Boundary terms in a cluster bound for the Emery model on the CuO₂ plane

Spin-½ holes move on an infinite two-dimensional lattice with sites A, B and C in each cell. A is copper, and the rest oxygen. Each cell's bonds, with the far end's cell offset in brackets, are of two types:
  α (Cu–O): A–B, A–C, B–A(1,0), C–A(0,1), with t = 1
  β (O–O): B–C, B–C(1,0), C–B(0,1), B–C(1,−1), with t = 0.5
Coordination numbers are 4 for A, and 6 for B and C.

  H = −Σ_bonds t T_ij + Σ_sites [U d_i + ε n_i],

with T_ij = Σ_σ (c†_iσ c_jσ + h.c.), n_i = n_i↑ + n_i↓ and d_i = n_i↑ n_i↓. Here U = 10, ε = 0 on A; U = 3, ε = 1 on B and C. There are n = 1/4 holes per site, or 3/4 per cell, and e is the ground-state energy per site.

Take the cluster A01 B01 C10 A11 C11, with sites numbered 1 to 5 in that order. Sites are named by position, so B10 is site B of cell (1,0). Which equalities between the means of equivalent operators raise its lower bound on e most, starting from equal weights?

Bounds are rounded outwards (lower ones down, upper ones up). Gaps and percentages come from the printed numbers.

Averaging a ground state over the lattice's symmetries keeps its energy and gives equivalent terms equal means. The equivalent sites are B ~ C. So if a cluster operator h has the same total coefficient, for each type of term, as one cell of H − μ Σ n_i, then 3e − 0.75μ = ⟨h⟩, which is at least the lowest level λ of h over all sectors of particle number and Sᶻ. Each bound has its own best μ, and a cluster's means refer to a mixture of the lowest states of h with the right density. The cluster has the bonds α 12 24 34 45, β 23 25. Equal weights give
  h = −(T_12 + T_23 + T_24 + T_25 + T_34 + T_45) + 5(d_1 + d_4) + 2(d_2 + d_3 + d_5) + (2/3)(n_2 + n_3 + n_5) − μ[(2/3)(n_2 + n_3 + n_5) + 0.5(n_1 + n_4)],
and e ≥ −0.8983 at μ ≈ −2.81. The largest sector has 100 states. Some of the means that should agree are (uncertified)
  n_2 0.351, n_3 0.177;
  T_12 0.392, T_24 0.771, T_34 0.551;
  n_1 0.114, n_4 0.446.

Upper bounds come from trial states. Uncorrelated sites, filled at random so as to minimize just the on-site terms, have energy 0. A Hartree–Fock state in a doubled cell (local spins up to 0.10, hardly any net spin) gives e ≤ −0.5752. Separate strips holding 13/16 of the bonds, in matrix-product states of bond dimension 50, give e ≤ −0.5479. A gap is the distance from a lower bound to −0.5752, relative to the energy 0.5752 gained over the uncorrelated sites.

If operators F and G are equivalent in the lattice, a multiple of F − G may be added to h, and the best one forces ⟨F⟩ = ⟨G⟩. Below, operators are averaged over the permutations generated by (3 5). We write X_ij = Σ_σ (c†_iσ c_jσ + h.c.) n_i,−σ and Y_ij = Σ_σ (c†_iσ c_jσ + h.c.)(n_i,−σ − n_j,−σ)². For the five types of operator whose means disagree most, among simple ones on up to three orbitals, imposing just the most violated relation gives
  T_24 − T_12, with mean 0.379: e ≥ −0.8575;
  n_4 − n_1, with mean 0.332: e ≥ −0.8568;
  n_2 − n_3, with mean 0.174: e ≥ −0.8687;
  Y_24 − Y_12, with mean 0.100: e ≥ −0.8869;
  X_24 − X_34, with mean 0.060: e ≥ −0.8871.
Each step below makes such trials and keeps the best, reoptimizing all coefficients. An arrow is a translation, and ~ another symmetry.
step | F | G | their sites | ⟨F⟩, ⟨G⟩ before | both after | lower bound | its rise as a share of the starting gap
1 | n_4 | n_1 | A11 → A01 | 0.446, 0.114 | 0.292 | −0.8568 | 13%
2 | n_2 | n_3 | B01 ~ C10 | 0.373, 0.157 | 0.228 | −0.8094 | 15%
3 | T_34 | T_12 | C10 A11 ~ A01 B01 | 0.512, 0.498 | 0.508 | −0.8080 | 0.4%
4 | X_23 | X_32 | B01 C10 ~ C10 B01 | 0.032, 0.026 | 0.029 | −0.8074 | 0.2%
5 | Y_24 | Y_12 | B01 A11 ~ A01 B01 | 0.058, 0.045 | 0.052 | −0.8069 | 0.2%

Steps 4 and 5 bring in operators that h did not contain. Rounded to three decimals, the final certificate, at μ = −2.694, adds to h
  0.194(n_4 − n_1) + 2.092(n_2 − n_3) + 0.709(T_34 − T_12) + 0.54(X_23 − X_32) + 0.225(Y_24 − Y_12).
With 0, 1, 2, … holes the lowest levels are about 0.00, −0.400, −0.400, 0.90, 2.66, 5.48, 8.93, 13.17, 19.77, 27.66, 36.16. The proved minimum gives e ≥ [−0.4003 − 2.694 × 0.75]/3 ≥ −0.8070. A separate certificate, not shown, has less rounded coefficients, and its own minimum over all particle numbers gives −0.8069.

Optimizing the weights of H's terms imposes 6 relations and gives −0.8070. Whole families, with S_i the spin at i, P_ij = c†_i↑ c†_i↓ c_j↓ c_j↑ + h.c., S_ij = ½ c†_i σ c_j + h.c. (σ being the Pauli matrices) and R_kij = c†_k↑ c†_k↓ (c_i↓ c_j↑ + c_j↓ c_i↑) + h.c., add to that:
family | more relations | lower bound | share of that gap closed
+ the families on up to two orbitals together | 22 | −0.8069 | 0.04%
+ the families on up to three orbitals together | 34 | −0.8069 | 0.04%
The families n_i n_j, S_i·S_j, X_ij, Y_ij, n_k T_ij, S_k·S_ij, R_kij, P_ij, n_i d_j, d_i d_j, d_k T_ij, n_k S_i·S_j and d_k S_i·S_j, with 34 relations in all, gain next to nothing alone and have no row. The last row took <0.1 s from a warm start, and the five chosen relations reach 100% of its gain over their starting point.

The gap 0.2317 of the best bound splits among the terms of H by the difference of their uncertified means:
term | coefficient per site | mean in the bound | in the best trial state | part of the gap
d_i on A | 10/3 | 0.0027 | 0.0125 | 0.033
d_i on B and C | 2 | 0.0055 | 0.0124 | 0.014
n_i on B and C | 2/3 | 0.2292 | 0.2223 | −0.005
T_ij on α bonds | −4/3 | 0.5073 | 0.4306 | 0.102
T_ij on β bonds | −2/3 | 0.4548 | 0.3234 | 0.088

Result: −0.8069 ≤ e ≤ −0.5752, a gap of 40%. The lower bound comes from the separate certificate for step 5.